Coupled CH₃ tops in 3,3-dimethyldioxirane

In 3,3-dimethyldioxirane (SMILES CC1(C)OO1), top 1 is a CH₃ on C and top 2 a CH₃ on C. Let φᵢ be top i's angle from the potential's minimum, right-handed about the bond that points out to it. With pᵢ = −i∂/∂φᵢ, yᵢ = 1 − cos 3φᵢ and sᵢ = sin 3φᵢ, the model on the torus is, in cm⁻¹,

H = 5.43p₁² + 5.43p₂² − 0.19p₁p₂ + 453y₁ + 453y₂ + 74y₁y₂ − 86s₁s₂.

The potential was fitted to MP2/def2-TZVP energies of relaxed structures (rms error 10 cm⁻¹), and the kinetic terms come from the moments of inertia; the rounded numbers define H. Each pᵢ is conserved modulo 3. Let E(σ₁,σ₂) be the lowest level with pᵢ ≡ σᵢ, and bound E(0,0), E(1,0), E(1,1) and E(1,−1) well enough to order them. All claims are about this model, not about experiment.

Bounds, including derived ones and the separated tops' levels, are rounded outwards (lower ones down, upper ones up), unless marked ≈. The percentage comes from the printed numbers.

First separate the tops, using −0.19p₁p₂ ≥ −0.095(p₁² + p₂²), 74y₁y₂ ≥ 0 and −86s₁s₂ ≥ −43(s₁² + s₂²). Then H ≥ h₁ + h₂, with h₁ = 5.335p₁² + 453y₁ − 43s₁² and h₂ the same for top 2. Plane waves with a bounded tail give their two lowest levels from below: h₁ has 92.654 and 274.861 for σ = 0, and 92.655 and 274.857 for σ = ±1. The sum of the two tops' lowest levels bounds a sector's lowest level. The smaller sum with one top excited, β, bounds its next level.

sector | separable bound | β
(0,0) | 185.308 | 367.515
(1,0) | 185.309 | 367.511
(1,1) | 185.31 | 367.512
(1,−1) | 185.31 | 367.512

Against the upper bound E(0,0) ≤ 204.560690 found below, this is 19.3 too low (9.4% of E(0,0), in 300 ms), whereas the product state closest to the last Ritz vector below gives E(0,0) ≤ 205.11, 0.55 higher. Switching on one coupling at a time (uncertified), −0.19p₁p₂ moves the level by −0.0076 and leaves a slack of 1.7; 74y₁y₂ moves the level by 0.99 and leaves a slack of 0.99; −86s₁s₂ moves the level by −0.70 and leaves a slack of 16.

In waves with pᵢ = σᵢ + 3kᵢ, the diagonal is the kinetic energy plus 980, and the elements for a step in (p₁, p₂) are −263.5 for ±(3, 0), −263.5 for ±(0, 3), 40 for ±(3, 3) and −3 for ±(3, −3). Keep |kᵢ| ≤ M. The Ritz vector's mean and variance, evaluated exactly, go into Temple's inequality with β. In the table it first beats the separable bound at M = 3, where it is 205.486 − 966.34/(367.515 − 205.486) ≈ 199.52 for E(0,0). Differences between sectors are taken before the levels' bounds are rounded.

M | E(0,0) | E(1,0) − E(0,0) | E(1,1) − E(1,−1) | time
1 | [−754, 319] | [−1170, 1076] | [−1292, 1300] | 8 ms
2 | [154, 219] | [−67, 66] | [−72, 73] | 20 ms
3 | [199.5, 205.5] | [−7, 7] | [−9, 9] | 30 ms
4 | [204.31, 204.60] | [−0.36, 0.29] | [−0.46, 0.46] | 40 ms
5 | [204.5549, 204.5612] | [−0.010, 0.007] | [−0.013, 0.013] | 60 ms
6 | [204.560618, 204.560695] | [−0.00007, 0.00014] | [−0.00019, 0.00019] | 80 ms
7 | [204.560689, 204.560690] | [5.79×10⁻⁵, 5.96×10⁻⁵] | [−1.6×10⁻⁶, 1.6×10⁻⁶] | 100 ms
8 | [204.560689, 204.560690] | [5.8977×10⁻⁵, 5.8985×10⁻⁵] | [−8×10⁻⁹, 8×10⁻⁹] | 100 ms
9 | [204.560689, 204.560690] | [5.8982×10⁻⁵, 5.8983×10⁻⁵] | [−4.7×10⁻¹¹, 0.5×10⁻¹¹] | 200 ms
10 | [204.560689, 204.560690] | [5.8982×10⁻⁵, 5.8983×10⁻⁵] | [−2.149×10⁻¹¹, −2.136×10⁻¹¹] | 200 ms
11 | [204.560689, 204.560690] | [5.8982×10⁻⁵, 5.8983×10⁻⁵] | [−2.1426×10⁻¹¹, −2.1424×10⁻¹¹] | 300 ms

The sign of E(1,0) − E(0,0) is fixed at M = 7 and the sign of E(1,1) − E(1,−1) is fixed at M = 10. The last row's bounds also put E(1,1) − E(1,0) in [5.8982×10⁻⁵, 5.8983×10⁻⁵], so the order in 3,3-dimethyldioxirane is E(0,0) < E(1,0) < E(1,1) < E(1,−1). The splitting E(1,0) − E(0,0) is 1.7682 to 1.7683 MHz. For independent tops the splittings would add; here the mean of E(1,±1) departs from that by an amount in [4.37×10⁻¹¹, 4.38×10⁻¹¹]. Alone, and uncertified, −0.19p₁p₂ would make E(1,1) − E(1,−1) equal to −2.0×10⁻¹¹, and −86s₁s₂ to 1.3×10⁻¹².

Gaps and ratios use the printed bounds unless stated. Intermediate decimals and uncertified values are each rounded from full precision. The conclusions use the row M = 11.